An electron in a layer with a magnetic field and a Robin wall: Temple and Lehmann bounds

In effective atomic units, H = −½ d²/dz² + 0.03125(z − 0.75)² acts in the 1D continuum region 0 < z < 3, with ∂ψ/∂z = ψ at z = 0 and ψ = 0 at z = 3. A magnetic field B = 0.25 lies in the plane of the walls, and the momentum along them centres its parabola at z = 0.75. Enclose E, the second level.

Bounds, including intermediate ones, are rounded outwards (lower ones down, upper ones up). Gaps and percentages come from the printed numbers.

If E < ρ ≤ E₃, the third level, then (H − E)(H − ρ) ≥ 0. That gives Temple's E ≥ ⟨H⟩ − variance/(ρ − ⟨H⟩) whenever ⟨H⟩ < ρ. Since 9/512 − (3/64)z + 0.03125z² ≥ 0, and the third level without it is at least 3.739, E₃ ≥ 3.739. Rounding down, take ρ = 3.7.

Put z = 3x and write ψ = f(x). On 0 < x < 1,
  Hf = [−256f″ + (81 − 648x + 1296x²)f]/4608.
The measure is dx, and f needs f′(0) = 3f(0) and f(1) = 0. The first three basis functions are
  f₁ = 1 + 3x − 4x²,  Hf₁ = 2129/4608 − (45/512)x − (27/128)x² + (45/32)x³ − (9/8)x⁴
  f₂ = x² − x³,  Hf₂ = −1/9 + (1/3)x + (9/512)x² − (81/512)x³ + (27/64)x⁴ − (9/32)x⁵
  f₃ = x³ − x⁴,  Hf₃ = −(1/3)x + (2/3)x² + (9/512)x³ − (81/512)x⁴ + (27/64)x⁵ − (9/32)x⁶
i, j | ⟨fᵢ, fⱼ⟩ | ⟨fᵢ, Hfⱼ⟩ | ⟨Hfᵢ, Hfⱼ⟩
1, 1 | 23/15 | 265379/483840 | ≈0.225646164
1, 2 | 1/10 | 39161/967680 | ≈0.0301150038
2, 2 | 1/105 | 95/12096 | ≈0.0134558484
1, 3 | 23/420 | 15893/645120 | ≈0.0295445224
2, 3 | 1/168 | 7591/1290240 | ≈0.0133469095
3, 3 | 1/252 | 11849/2365440 | ≈0.0157460339

The 2×2 secular equation ε² − 1.99263ε + 0.580029 ≈ 0 has roots 0.35397 and 1.6387 (rounded up), so E ≤ 1.6387. Lehmann's vector, which maximizes the Temple bound, is near
  f = f₁ − 15f₂ = 1 + 3x − 19x² + 15x³,
  Hf = 9809/4608 − (2605/512)x − (243/512)x² + (1935/512)x³ − (477/64)x⁴ + (135/32)x⁵,
with ⟨H⟩ = 133241/81792 ≈ 1.629 and variance 0.8213. Subtracting 0.8213/2.071 ≈ 0.397 gives E ≥ 1.232.
The 3×3 secular equation ε³ − 6.17209ε² + 8.77348ε − 2.36903 ≈ 0 has roots 0.35240, 1.5891 and 4.2307 (rounded up), so E ≤ 1.5891. Lehmann's vector is near
  f = f₁ − 23f₂ + 14f₃ = 1 + 3x − 27x² + 37x³ − 14x⁴,
  Hf = 1545/512 − (19079/1536)x + (13391/1536)x² + (2709/512)x³ − (3339/256)x⁴ + (99/8)x⁵ − (63/16)x⁶,
with ⟨H⟩ ≈ 1.612 and variance 0.2421. Subtracting 0.2421/2.088 ≈ 0.116 gives E ≥ 1.496.

More polynomials close the gap, which is given relative to Δ = E₃ − E ≈ 2.22:
functions | Ritz upper | Temple with Ritz's vector | Lehmann lower | gap/Δ | seconds
2 | 1.64 | 1.23 | 1.23 | 0.18 | 0.003
3 | 1.590 | 1.461 | 1.500 | 0.041 | 0.003
4 | 1.5583 | 1.5428 | 1.5543 | 0.0018 | 0.005
5 | 1.55734 | 1.55536 | 1.55660 | 3.3e-4 | 0.006
7 | 1.5571976 | 1.5571909 | 1.5571943 | 1.5e-6 | 0.01
9 | 1.5571973305 | 1.5571973226 | 1.5571973268 | 1.7e-9 | 0.02

The lower bound that each floor gives, with three functions (the last is min Hψ/ψ for a polynomial with two nodes):
floor | ρ | Lehmann
potential's minimum | 3.739 | 1.5024
local energy | 3.77 | 1.5040
At ρ = 3.7, raising the lower bound from 1.500 to 1.5571973268 closes 64% of the 3-function gap.

Local-energy bounds on the same level as the outer wall moves:
outer wall's z | lower | upper
2.1 | 2.9655 | 2.9656
2.7 | 1.8756 | 1.8757
3 | 1.5571 | 1.5572
3.9 | 1.0115 | 1.0116